A strict-correlation bound on the ground state of seven electrons hopping on 8 sites of a square lattice

A finite lattice model has seven spin-½ electrons, at most two per site. The sites are A (1,0), B (0,1), C (1,1), D (0,2), E (1,2), F (2,2), G (0,3), H (1,3):

    A
  B C
  D E F
  G H

The softened Coulomb pair energy 240/(r + 2) is rounded to w = 80, 70, 60, 57, 48, 46 at squared distances r² = 1, 2, 4, 5, 9, 10. A pair on one site has w = 120. An attraction −w to each of A and F (−120 on the site itself) gives the rounded site energies v = A −177, B −127, C −150, D −117, E −140, F −177, G −103, H −118. With n_i counting the particles on site i, the Hamiltonian is Ĥ = T + Σ v_i n_i + W, where W is the total repulsion and T hops with amplitude −t = −10 along the bonds AC, BC, BD, CE, DE, DG, EF, EH, GH. E₀ is its lowest eigenvalue.

Bounds are rounded outwards (lower ones down, upper ones up). Gaps come from the printed numbers.

The pair energies are
    A   B   C   D   E   F   G   H
A 120  70  80  57  60  57  46  48
B     120  80  80  70  57  60  57
C         120  70  80  70  57  60
D             120  80  60  80  70
E                 120  80  70  80
F                     120  57  70
G                         120  80
H                             120

Upper bounds. Without hopping, the best configuration (list of occupied sites) is AABFFGH, with repulsion 1361 and site energy −1056, so E₀ ≤ 305. A trial vector from diagonalizing 3920 states of least |S_z| gives E₀ ≤ 272.35, with ⟨n⟩ = A 1.93, B 0.82, C 0.18, D 0.25, E 0.19, F 1.91, G 0.96, H 0.77 (rounding makes them total 7.01). Gaps are relative to the 32.65 that hopping gains.

Lower bounds. For any potential u, Ĥ = (T + Σ (v_i + u_i) n_i) + (W − Σ u_i n_i). The first part describes free fermions, and is at least the sum of its lowest filled levels, which are rounded down here. The second is classical, and is at least its minimum over the 1016 configurations.
1. Take u = 0. The filled levels sum to −2·181.42 − 2·179.34 − 2·156.62 − 139.31 = −1174.07. The classical minimum is 1347, at AABDFGH. So E₀ ≥ 172.93 (gap 305%).
2. Take u = −v, which leaves bare hopping. The filled levels sum to −2·25.77 − 2·12.55 − 2·7.98 − 3.89 = −96.49. The classical minimum is 1361 − 1056 = 305, at AABFFGH. So E₀ ≥ 208.51 (gap 196%).
3. Take the mean field of the trial occupations, Σ_{j≠i} w_ij ⟨n_j⟩ + 60⟨n_i⟩, rounded and shifted: u = (0, 39, 95, 61, 98, 20, 7, 37). The filled levels sum to −2·177.83 − 2·157.89 − 2·103.82 − 92.95 = −972.03. The classical minimum is 1436 − 350 = 1086, at ABCDEFH. So E₀ ≥ 113.97 (gap 485%).
4. Maximize over u, which is Kohn–Sham theory with the strictly correlated functional, and round: u = (43, 28, 62, 38, 65, 63, 0, 18). The filled levels sum to −2·136.31 − 2·118.75 − 2·113.98 − 106.57 = −844.65. The classical minimum is 1399 − 296 = 1103, at AABDFFH (tied with AABEFFG, AABEFGH, AABFFGH, AACDFFG, AACDFGH, AADEFFG and ABCFFGH). So E₀ ≥ 258.35 (gap 43%).

Before u is rounded, mixtures of the free ground states and of the classical minima share one density, A 1.92, B 0.76, C 0.29, D 0.24, E 0.23, F 1.86, G 1.00, H 0.70 (uncertified). The determinant of the filled levels is itself a trial state, with energy at most 281.5. The gap of 14.00 has two sources: the trial vector lies 5.93 above step 4's sum of levels and 8.07 above its classical minimum. Eight of the vector's likeliest configurations are
configuration | repulsion W | Σu | W − Σu above its minimum | probability
AABFFGH | 1361 | 258 | 0 | 0.393
AABFFGG | 1374 | 240 | 31 | 0.071
AABDFFH | 1399 | 296 | 0 | 0.062
AABEFFG | 1408 | 305 | 0 | 0.054
AABDFFG | 1382 | 278 | 1 | 0.054
AACFFGH | 1407 | 292 | 12 | 0.048
AADFFGH | 1374 | 268 | 3 | 0.045
AABEFGH | 1363 | 260 | 0 | 0.045

Changing the hopping, with u optimized anew and each gap relative to that hopping's gain:
t | E₀ ≥, with u = 0 | E₀ ≥, best u | E₀ ≤ | gap
2 | 197.8 | 299.72 | 303.52 | 257%
5 | 191.8 | 287.35 | 295.90 | 94%
10 | 172.9 | 258.35 | 272.35 | 43%
15 | 145.8 | 223.24 | 241.23 | 28%
50 | −135.0 | −75.08 | −38.63 | 11%
200 | −1555.5 | −1492.16 | −1429.82 | 3.6%